A sum of squares for the transverse-field Ising model on the complete bipartite graph of 2 + 4 sites

Each site has a spin ½ with Pauli matrices X, Y, Z, and a string is a product of these. Enclose the lowest eigenvalue E₀ of
  (a) H = −2Z₁Z₃ − 3Z₁Z₄ − 3Z₁Z₅ − 2Z₁Z₆ − 2Z₂Z₃ − Z₂Z₄ − Z₂Z₅ − 2Z₂Z₆ − 3X₁ − 3X₂ − 2X₃ − X₄ − X₅ − 2X₆
  (b) H = Z₁Z₃ + Z₁Z₄ + Z₁Z₅ + Z₁Z₆ + Z₂Z₃ + Z₂Z₄ + Z₂Z₅ + Z₂Z₆ − X₁ − X₂ − X₃ − X₄ − X₅ − X₆

Bounds are rounded outwards (lower ones down, upper ones up). Unless stated otherwise, percentages come from the rounded numbers as printed.

(a) Giving each term its own lowest eigenvalue, E₀ ≥ −28. The aim is to write the energy as a constant plus squares A†A, whose means cannot be negative. H is unchanged by the site permutations (3 6) and (4 5). Average the ground state over the group that these generate, and write ≃ between operators that then have equal means. Then H ≃ −4Z₁Z₃ − 6Z₁Z₄ − 4Z₂Z₃ − 2Z₂Z₄ − 3X₁ − 3X₂ − 4X₃ − 2X₄. In A†A, two strings with real coefficients leave a cross term only if they commute, and a relative factor i reverses that. Take
  A₁ = 5 − 12X₁ − 2iZ₁Y₄ − 6iY₁Z₅ − 4iY₁Z₆
    A₁†A₁ = 225 − 120X₁ + 48Y₁Y₄ − 144Z₁Z₅ − 96Z₁Z₆ + 48Z₅Z₆ ≃ 225 − 120X₁ + 48Y₁Y₄ − 144Z₁Z₄ − 96Z₁Z₃ + 48Z₃Z₄
  A₂ = Z₁ + Z₃ + 2Z₄ − 5Z₂ + 3iY₂
    A₂†A₂ = 40 + 2Z₁Z₃ + 4Z₁Z₄ − 10Z₁Z₂ + 4Z₃Z₄ − 10Z₂Z₃ − 20Z₂Z₄ − 30X₂
  A₃ = 10Z₁ − 10Z₄ − 3iY₁ + 4iY₄
    A₃†A₃ = 225 − 200Z₁Z₄ − 60X₁ − 80X₄ − 24Y₁Y₄
  A₄ = 3Z₁ + Z₅ − 8Z₆ + 3Z₂ + 4iY₆
    A₄†A₄ = 99 + 6Z₁Z₅ − 48Z₁Z₆ + 18Z₁Z₂ − 16Z₅Z₆ + 6Z₂Z₅ − 48Z₂Z₆ − 64X₆ ≃ 99 + 6Z₁Z₄ − 48Z₁Z₃ + 18Z₁Z₂ − 16Z₃Z₄ + 6Z₂Z₄ − 48Z₂Z₃ − 64X₃
Let W = A₁†A₁ + 8A₂†A₂ + 2A₃†A₃ + 5A₄†A₄, and compare it with the energy term by term:
operator | coefficient in W | in 80H
Z₁Z₃ | −96 + 8·2 + 5·(−48) = −320 | −320
Z₁Z₄ | −144 + 8·4 + 2·(−200) + 5·6 = −482 | −480
Z₂Z₃ | 8·(−10) + 5·(−48) = −320 | −320
Z₂Z₄ | 8·(−20) + 5·6 = −130 | −160
X₁ | −120 + 2·(−60) = −240 | −240
X₂ | 8·(−30) = −240 | −240
X₃ | 5·(−64) = −320 | −320
X₄ | 2·(−80) = −160 | −160
Y₁Y₄ | 48 + 2·(−24) = 0 | 0
Z₃Z₄ | 48 + 8·4 + 5·(−16) = 0 | 0
Z₁Z₂ | 8·(−10) + 5·18 = 10 | 0
1 | 225 + 8·40 + 2·225 + 5·99 = 1490 | 0
So 80H ≃ W − 1490 + 2Z₁Z₄ − 30Z₂Z₄ − 10Z₁Z₂. As ⟨W⟩ ≥ 0 and no string's mean exceeds 1 in size, E₀ ≥ (−1490 − 2 − 30 − 10)/80 = −19.15.

For an upper bound, take these blocks side by side (unnormalized, with Z = 1 on ↑):
  7|↑↑⟩ + |↑↓⟩ + |↓↑⟩ on sites 1 and 4, with ⟨X₁⟩ = ⟨X₄⟩ = 14/51, ⟨Z₁⟩ = ⟨Z₄⟩ = 49/51, ⟨Z₁Z₄⟩ = 47/51
  7|↑↑⟩ + 2|↑↓⟩ + 2|↓↑⟩ + |↓↓⟩ on sites 2 and 6, with ⟨X₂⟩ = ⟨X₆⟩ = 16/29, ⟨Z₂⟩ = ⟨Z₆⟩ = 24/29, ⟨Z₂Z₆⟩ = 21/29
  4|↑⟩ + |↓⟩ on site 3, with ⟨X₃⟩ = 8/17, ⟨Z₃⟩ = 15/17
  6|↑⟩ + |↓⟩ on site 5, with ⟨X₅⟩ = 12/37, ⟨Z₅⟩ = 35/37
A term's mean is the product of its parts' means in the blocks. This gives ⟨H⟩ = −2·(49/51)·(15/17) − 3·(47/51) − 3·(49/51)·(35/37) − 2·(49/51)·(24/29) − 2·(24/29)·(15/17) − (24/29)·(49/51) − (24/29)·(35/37) − 2·(21/29) − 3·(14/51) − 3·(16/29) − 2·(8/17) − 14/51 − 12/37 − 2·(16/29) ≤ −18.3858.

Hence −19.15 ≤ E₀ ≤ −18.3858, a gap of 4.2% of the trial energy's depth below the spectrum's mean (at 0). Numerically (uncertified) E₀ ≈ −18.5264, so the lower bound has 82% of the slack. Of the unrounded lower bound's slack in the ground state, in shares rounded to add up, the squares in turn hold 25%, 20%, 6%, 26%, and the leftover terms 23%.

(b) Term by term, E₀ ≥ −14. H is unchanged by the site permutations (3 4 5 6), (1 2) and (3 4). Average the ground state over the group that these generate, and write ≃ between operators that then have equal means. Then H ≃ 8Z₁Z₃ − 2X₁ − 4X₃. Take
  A₁ = 9 + 10Z₁Z₅ − 4X₁ + 2iZ₁Y₃ − 2iZ₂Y₃ + 2iZ₁Y₄ − 2iZ₂Y₄ − 4iZ₁Y₅ + 2iZ₁Y₆ − 2iZ₂Y₆
    A₁†A₁ = 237 + 180Z₁Z₅ − 72X₁ − 80X₅ − 16Y₁Y₃ − 16Y₁Y₄ + 32Y₁Y₅ − 16Y₁Y₆ − 24Z₁Z₂ + 16Y₃Y₄ − 16Z₁Z₂Y₃Y₄ − 16Y₃Y₅ + 16Y₃Y₆ − 16Z₁Z₂Y₃Y₆ + 16Z₁Z₂Y₃Y₅ − 16Y₄Y₅ + 16Y₄Y₆ − 16Z₁Z₂Y₄Y₆ + 16Z₁Z₂Y₄Y₅ − 16Y₅Y₆ + 16Z₁Z₂Y₅Y₆ ≃ 237 + 180Z₁Z₃ − 72X₁ − 80X₃ − 16Y₁Y₃ − 24Z₁Z₂
  A₂ = Z₁ + 7Z₆ + 6Z₂ − iY₂ − 4iY₆
    A₂†A₂ = 103 + 14Z₁Z₆ + 12Z₁Z₂ + 84Z₂Z₆ − 56X₆ − 12X₂ + 8Y₂Y₆ ≃ 103 + 98Z₁Z₃ + 12Z₁Z₂ − 56X₃ − 12X₁ + 8Y₁Y₃
Let W = A₁†A₁ + 2A₂†A₂:
operator | in W | in 48H
Z₁Z₃ | 180 + 2·98 = 376 | 384
X₁ | −72 + 2·(−12) = −96 | −96
X₃ | −80 + 2·(−56) = −192 | −192
Y₁Y₃ | −16 + 2·8 = 0 | 0
Z₁Z₂ | −24 + 2·12 = 0 | 0
1 | 237 + 2·103 = 443 | 0
So 48H ≃ W − 443 + 8Z₁Z₃. Thus E₀ ≥ (−443 − 8)/48 = −451/48 ≥ −9.3959.

For an upper bound, take these blocks side by side:
  6|↑⟩ + |↓⟩ on site 1, with ⟨X₁⟩ = 12/37, ⟨Z₁⟩ = 35/37
  6|↑⟩ + |↓⟩ on site 2, with ⟨X₂⟩ = 12/37, ⟨Z₂⟩ = 35/37
  |↑⟩ + 4|↓⟩ on site 3, with ⟨X₃⟩ = 8/17, ⟨Z₃⟩ = −15/17
  |↑⟩ + 4|↓⟩ on site 4, with ⟨X₄⟩ = 8/17, ⟨Z₄⟩ = −15/17
  |↑⟩ + 4|↓⟩ on site 5, with ⟨X₅⟩ = 8/17, ⟨Z₅⟩ = −15/17
  |↑⟩ + 4|↓⟩ on site 6, with ⟨X₆⟩ = 8/17, ⟨Z₆⟩ = −15/17
This gives ⟨H⟩ = (35/37)·(−15/17) + (35/37)·(−15/17) + (35/37)·(−15/17) + (35/37)·(−15/17) + (35/37)·(−15/17) + (35/37)·(−15/17) + (35/37)·(−15/17) + (35/37)·(−15/17) − 12/37 − 12/37 − 8/17 − 8/17 − 8/17 − 8/17 = −5792/629 ≤ −9.2082.

Hence −9.3959 ≤ E₀ ≤ −9.2082, a gap of 2.0% of the trial energy's depth below the spectrum's mean (at 0). Numerically E₀ ≈ −9.2698, so the lower bound has 67% of the slack. The squares hold 34%, 44%, and the leftover terms 22%.